Tangent bounds for a 2D quantum dot with 20 electrons (10 up, 10 down) at coupling 2

In the 2D continuum and in oscillator units, 20 electrons (10 up, 10 down) have H = Σ (pᵢ² + rᵢ²)/2 + Σ 2/rᵢⱼ, with 190 pairs. Bound the lowest energy E.

Final and intermediate bounds are rounded outwards (lower ones down, upper ones up), with their coefficients rounded in the safe direction. Gaps come from the printed bounds.

1. No repulsion. The shells hold 1, 2, 3, 4 up and 1, 2, 3, 4 down, with 40 quanta in all, so E ≥ 40 + 20 = 60.

2. One tangent. 1/r is convex in r², so 1/r ≥ 3/(2d) − r²/(2d³) for any d > 0, which leaves a solvable oscillator. The sum of rᵢⱼ² is the particle number times the sum of squared distances from the centre of mass, so only the relative modes soften, to a frequency Ω. Here Ω² = 1 − 40/d³ and the constant is 570/d. Filling shells, the relative modes give at least 59Ω. At and near the optimized d:
d = 3.7: Ω = √(1 − 40/3.7³) ≥ 0.4585 and E ≥ 1 + 59·0.4585 + 570/3.7 ≥ 182.10
d = 4.6: Ω = √(1 − 40/4.6³) ≥ 0.7674 and E ≥ 1 + 59·0.7674 + 570/4.6 ≥ 170.18

3. A determinant. Fill the unit oscillator's orbitals, labelled by right and left circular quanta: (0,0) (1,0) (0,1) (2,0) (1,1) (0,2) (3,0) (2,1) (1,2) (0,3) for both spins. The pair distribution follows from the form factors ⟨a|e^(ik·r)|b⟩, quoted without e^(−x/2), where x = k²/2. Each mode contributes the Laguerre polynomial Lₙ(y) on the diagonal, and the squared modulus (m!/n!)y^(n−m)[Lₘ^(n−m)(y)]² between m < n quanta, with y = x/2.
The diagonal form factors sum to 20 − 20x + 5x² − x³/3, whose square is 400 − 800x + 600x² − 640x³/3 + 115x⁴/3 − 10x⁵/3 + x⁶/9.
Exchange removes the sum of all squared moduli, 10 + 10x² − 5x³ + 25x⁴/12 − x⁵/3 + x⁶/36 (each spin).
Halving the rest, Σ⟨e^(ik·rᵢⱼ)⟩ = (190 − 400x + 290x² − 305x³/3 + 205x⁴/12 − 4x⁵/3 + x⁶/36)e^(−x). By Fourier transformation, xʲe^(−x) adds to ⟨rˢ⟩ the Gaussian's value times (−s/2)(1 − s/2)…(j − 1 − s/2).
In Σ⟨1/rᵢⱼ⟩ the powers of x count as 1, 1/2, 3/4, 15/8, … times √(π/2), which gives (190 − 200 + 435/2 − 1525/8 + 7175/64 − 315/8 + 1155/256)·√(π/2) ≤ 117.97.
No particle can lose a quantum, so the centre of mass is in its ground state, and the relative motion has the oscillator energy 40 + 19 = 59, half of it kinetic.

4. The upper bound. Stretching only the relative coordinates by t gives ⟨H⟩ ≤ 1 + 59/(2t²) + 59t²/2 + 235.94/t. At t = 1.66, E ≤ 235.13.

Result: 182.10 ≤ E ≤ 235.13. The gap is 30.3% of the trial energy's rise above step 1, 175.13. The trial state's pairs have an rms distance of 1.66·√(20·59/190) ≈ 4.14 and a mean 1/r of 0.374, where step 2's tangent at d = 3.7 credits them with 0.236.

The single tangent and the same determinant at other couplings, with gaps relative to the upper bound's rise above 60:
Coupling 0.4: 88.750 ≤ 1 + 59·√(1 − 8/2.8³) + 114/2.8 ≤ E ≤ 1 + (59/2)(1.18² + 1/1.18²) + 47.188/1.18 ≤ 103.253, a gap of 33.5%
Coupling 1.2: 138.64 ≤ 1 + 59·√(1 − 24/3.3³) + 342/3.3 ≤ E ≤ 1 + (59/2)(1.46² + 1/1.46²) + 141.564/1.46 ≤ 174.69, a gap of 31.4%
Coupling 3: 230.76 ≤ 1 + 59·√(1 − 60/4.1³) + 855/4.1 ≤ E ≤ 1 + (59/2)(1.87² + 1/1.87²) + 353.91/1.87 ≤ 301.86, a gap of 29.4%
Coupling 5: 316.2 ≤ 1 + 59·√(1 − 100/4.76³) + 1425/4.76 ≤ E ≤ 1 + (59/2)(2.2² + 1/2.2²) + 589.85/2.2 ≤ 418.0, a gap of 28.4%
Coupling 10: 493.5 ≤ 1 + 59·√(1 − 200/5.9³) + 2850/5.9 ≤ E ≤ 1 + (59/2)(2.7² + 1/2.7²) + 1179.7/2.7 ≤ 657.1, a gap of 27.4%

Second case. 20 electrons (10 up, 10 down) have H = Σ (pᵢ² + rᵢ²)/2 + Σ 1/(4rᵢⱼ), with 190 pairs.

1. No repulsion. As in the last case.

2. One tangent. Here Ω² = 1 − 5/d³ and the constant is 71.25/d. Filling shells, the relative modes give at least 59Ω. At and near the optimized d:
d = 2.4: Ω = √(1 − 5/2.4³) ≥ 0.7989 and E ≥ 1 + 59·0.7989 + 71.25/2.4 ≥ 77.82
d = 2.7: Ω = √(1 − 5/2.7³) ≥ 0.8636 and E ≥ 1 + 59·0.8636 + 71.25/2.7 ≥ 78.34
d = 3.4: Ω = √(1 − 5/3.4³) ≥ 0.9342 and E ≥ 1 + 59·0.9342 + 71.25/3.4 ≥ 77.07

3. A determinant. As in the last case.

4. The upper bound. Stretching only the relative coordinates by t gives ⟨H⟩ ≤ 1 + 59/(2t²) + 59t²/2 + 29.493/t. At t = 1.12, E ≤ 87.86.

Result: 78.34 ≤ E ≤ 87.86. The gap is 34.2% of the trial energy's rise above step 1, 27.86. The trial state's pairs have an rms distance of 1.12·√(20·59/190) ≈ 2.79 and a mean 1/r of 0.554, where step 2's tangent at d = 2.7 credits them with 0.358.

The single tangent and the same determinant at other couplings, with gaps relative to the upper bound's rise above 60:
Coupling 0.05: 63.780 ≤ 1 + 59·√(1 − 1/2.5³) + 14.25/2.5 ≤ E ≤ 1 + (59/2)(1.025² + 1/1.025²) + 5.8985/1.025 ≤ 65.827, a gap of 35.1%
Coupling 0.15: 71.171 ≤ 1 + 59·√(1 − 3/2.6³) + 42.75/2.6 ≤ E ≤ 1 + (59/2)(1.07² + 1/1.07²) + 17.6955/1.07 ≤ 77.079, a gap of 34.6%
Coupling 0.375: 87.041 ≤ 1 + 59·√(1 − 7.5/2.8³) + 106.875/2.8 ≤ E ≤ 1 + (59/2)(1.17² + 1/1.17²) + 44.23875/1.17 ≤ 100.744, a gap of 33.6%
Coupling 0.625: 103.64 ≤ 1 + 59·√(1 − 12.5/2.95³) + 178.125/2.95 ≤ E ≤ 1 + (59/2)(1.27² + 1/1.27²) + 73.73125/1.27 ≤ 124.93, a gap of 32.8%
Coupling 1.25: 141.50 ≤ 1 + 59·√(1 − 25/3.3³) + 356.25/3.3 ≤ E ≤ 1 + (59/2)(1.47² + 1/1.47²) + 147.4625/1.47 ≤ 178.72, a gap of 31.4%